A Landau-level droplet of nine bosons at L = 5 with Coulomb repulsion: bounds from pair numbers

Nine bosons in the plane are restricted to one Landau level, with orbitals of angular momentum 0, 1, 2, … and total angular momentum L = 5, which leaves 7 states. A pair of relative angular momentum m (even) has the energy V_m = (2m − 1)!!/(2m)!!, which is 1/r in the lowest level, scaled. Bound the least interaction energy E.

After allowing for any numerical error, bounds are rounded outwards (lower ones down, upper ones up).

The energy is Σ V_m n_m, where n_m ≥ 0 is the mean number of pairs with that m, so conditions on the n_m bound it from below. The m of the 36 pairs sum to 9/2 times the part of L that isn't in the centre of mass, so Σ m n_m ≤ 9·5/2 = 22.5, a mean m ≤ 5/8. The optimum, on the convex hull of V_m, is n₀ = 24.75 and n₂ = 11.25, with V₀ = 1 and V₂ = 3/8, so E ≥ 24.75·1 + 11.25·(3/8) → 28.968.

The guiding-centre structure factor at wave number √x is a mean square. Averaged over directions, that says S(x) = 4.5 exp(x/2) + Σ n_m L_m(x) ≥ 0, with Laguerre's L_m. That optimum satisfies this at all 19 points tried, so nothing is gained.

From above, the best single configuration, in the orbitals 0⁷ 2¹ 3¹ (exponents are occupations), has n₀, n₂, n₄ ≈ 26.88, 9.00, 0.13 and, from all its unrounded n_m, E ≤ 30.285. Diagonalization gives 24.75, 11.25, 0 and E ≤ 28.969. So the pair bound is already sharp, to within 10⁻⁶ before rounding.

For L = 2 to 7, the best of these methods, rerun at each L, put E in [33.187, 33.188], [31.781, 31.782], [30.375, 30.376], [28.968, 28.969], [27.562, 27.563], [26.156, 26.157]. So it falls strictly on reaching L = 3, 4, 5, 6 and 7, where the lowest state can't be a centre-of-mass excitation.